Temple's bound for H₇⁶⁺ as a piece of the square lattice

Nuclei 1–7, each of charge 1, are fixed in the xy plane at (0,0), (0,2), (1,0), (1,1), (1,2), (2,1) and (3,1), in units of 1.5. An electron in ℝ³, at distances r₁, …, r₇ from them, has H = −½Δ − 1/r₁ − … − 1/r₇ in atomic units. We enclose its ground energy E from a trial function's mean ⟨H⟩ and variance σ².

Bounds are rounded outwards (lower ones down, upper ones up), and gaps come from the printed numbers. Each basis's ⟨H⟩ and Eckart's numerator are rounded up, and ρ and Eckart's denominator down.

The point group C₂v makes the sites within {1,2} and {3,5} equivalent. The distances, which the sums use unrounded, are
site | to 1 | to 2 | to 3 | to 4 | to 5 | to 6 | to 7 | others' charge/distance, summed | ⟨H⟩ in its 1s orbital
1 | 0 | 3 | 1.5 | 2.12 | 3.35 | 3.35 | 4.74 | 2.28 | −2.67
3 | 1.5 | 3.35 | 0 | 1.5 | 3 | 2.12 | 3.35 | 2.73 | −3.04
4 | 2.12 | 2.12 | 1.5 | 0 | 1.5 | 1.5 | 3 | 3.28 | −3.48
6 | 3.35 | 3.35 | 2.12 | 1.5 | 2.12 | 0 | 1.5 | 2.87 | −3.16
7 | 4.74 | 4.74 | 3.35 | 3 | 3.35 | 1.5 | 0 | 2.02 | −2.43

The ground state has no node, so the group leaves it unchanged, and all trial functions below are invariant too. If ρ is at most the next level of that symmetry, then ⟨(H−E)(H−ρ)⟩ ≥ 0, so E ≥ ⟨H⟩ − σ²/(ρ − ⟨H⟩) once ⟨H⟩ < ρ. Birman–Schwinger with N Sturmian shells on each of the 7 sites and a bounded tail certifies these floors under the first three such levels:
N | lowest | second | third | time
2 | −4.87 | −4.66 | −4.53 | 70 ms
4 | −3.84 | −3.21 | −2.83 | 60 ms
6 | −3.76 | −3.04 | −2.57 | 0.1 s
8 | −3.75 | −3.01 | −2.52 | 0.3 s
12 | −3.740 | −3.001 | −2.504 | 3.9 s
So take ρ = −3.01.

As a first trial function u, add up
e^(−1.5rᵢ²) for i = 1,2;
4e^(−1.5rᵢ²) for i = 3,5;
4e^(−0.2r₄²) + 10e^(−1.5r₄²);
5e^(−1.5r₆²);
e^(−1.5r₇²).
With T = −½Δ and V = T − H, normalized u has ⟨T⟩ = 0.652, ⟨V⟩ = 4.286, ‖Tu‖² = 1.410, 2⟨Tu,Vu⟩ = 7.611 and ⟨V²⟩ = 20.182. So ⟨H⟩ is in [−3.634, −3.633] and σ² = ‖Hu‖² − ⟨H⟩² ≈ 1.410 − 7.611 + 20.182 − 13.206, from unrounded integrals, is at most 0.775, which gives E ≥ −3.634 − 0.775/0.623 ≥ −4.88.

Now give each site Gaussians with exponents 0.04×2.5ʲ, j = 0–31 for s, 1–10 for p, 1–6 for d and 2–4 for f, and keep their combinations of that symmetry; the interval integrals take 49 s. Temple uses the Ritz vector, and Lehmann's bound is Temple's maximized over the basis, which grows in j or in angular momentum, whichever gives the smaller σ². The split is the percentage of σ² within 0.1 of a site, from 0.1 to 1, and beyond 1 (uncertified).
basis | size | ⟨H⟩ | σ² ≤ | split | Temple | Lehmann | its gap/(−E)
s, j≤3 | 20 | −3.672 | 0.733 | 40/52/8 | −4.78 | −4.71 | 28%
s, j≤6 | 35 | −3.727 | 0.379 | 79/19/2 | −4.26 | −4.21 | 13%
s, j≤10 | 55 | −3.729 | 0.104 | 61/31/8 | −3.88 | −3.87 | 3.8%
s, j≤15 | 80 | −3.7291 | 0.0483 | 16/66/18 | −3.797 | −3.791 | 1.7%
sp, j≤15 | 150 | −3.7362 | 0.0139 | 55/36/9 | −3.756 | −3.752 | 0.42%
spd, j≤15 | 222 | −3.73683 | 0.00688 | 97/2/1 | −3.7463 | −3.7461 | 0.25%
spd, j≤20 | 247 | −3.73683 | 0.000864 | 79/14/7 | −3.7381 | −3.7380 | 0.031%
spd, j≤25 | 272 | −3.736831 | 0.000271 | 34/45/21 | −3.73721 | −3.73713 | 0.0080%
spdf, j≤25 | 314 | −3.736839 | 0.000138 | 58/29/13 | −3.73703 | −3.73700 | 0.0043%
spdf, j≤31 | 344 | −3.7368397 | 7.31×10⁻⁵ | 21/54/25 | −3.736941 | −3.736911 | 0.0019%
In the last row Temple's bound is 7.31×10⁻⁵/0.727 ≈ 0.00010 under ⟨H⟩, and beats the Sturmian floor −3.740.

Raising the top exponent from 37253 to 3.6×10⁶ divides σ² by 8.0 and lifts Temple's bound by 0.0082, while the unrounded ⟨H⟩ moves by 7×10⁻⁹. A missing cusp costs variance in proportion to (charge × ψ)² at the site. The best ψ has |ψ| = 0.11 at {1,2}, |ψ| = 0.29 at {3,5}, |ψ| = 0.64 at {4}, |ψ| = 0.34 at {6} and |ψ| = 0.052 at {7}, which, counting every site, predicts shares of 3%, 23%, 57%, 16% and <1%; within 0.1 of the sites, the row spd, j≤15 has 3%, 23%, 58%, 16% and <1%.

Leaving out some of the 344 functions moves the two unrounded bounds as follows:
left out | ⟨H⟩ rises by | Lehmann falls by
j>10 | 6.2×10⁻⁶ | 0.085
exponents up to 0.1 | 8.2×10⁻⁷ | 4.5×10⁻⁶
p | 0.00051 | 0.0095
d | 0.00038 | 0.0047
f | 8.7×10⁻⁶ | 0.00013
those on {1,2} | 0.0016 | 0.0029
those on {3,5} | 0.011 | 0.040
those on {4} | 0.024 | 0.25
those on {6} | 0.0066 | 0.0057
those on {7} | 0.00015 | 0.00046

The second level's floor from N = 2, −4.66, is under E itself and can't serve as ρ. With ρ = −3.21 from N = 4, Temple's last gap would be 0.00014 in place of 0.00010. Lehmann's method with two levels under ρ = −2.51 gives E ≥ −3.736882. Its floor for the second level of this symmetry, with the second Ritz value, puts that level in [−2.996569, −2.996501], which is [0.74027, 0.74039] above E. By Eckart's inequality, at most (⟨H⟩ − E)/(ρ − E) ≤ 4.3×10⁻⁵/0.726 ≤ 6.0×10⁻⁵ of the last Ritz vector's squared norm lies outside the true state. Altogether −3.736882 ≤ E ≤ −3.7368397.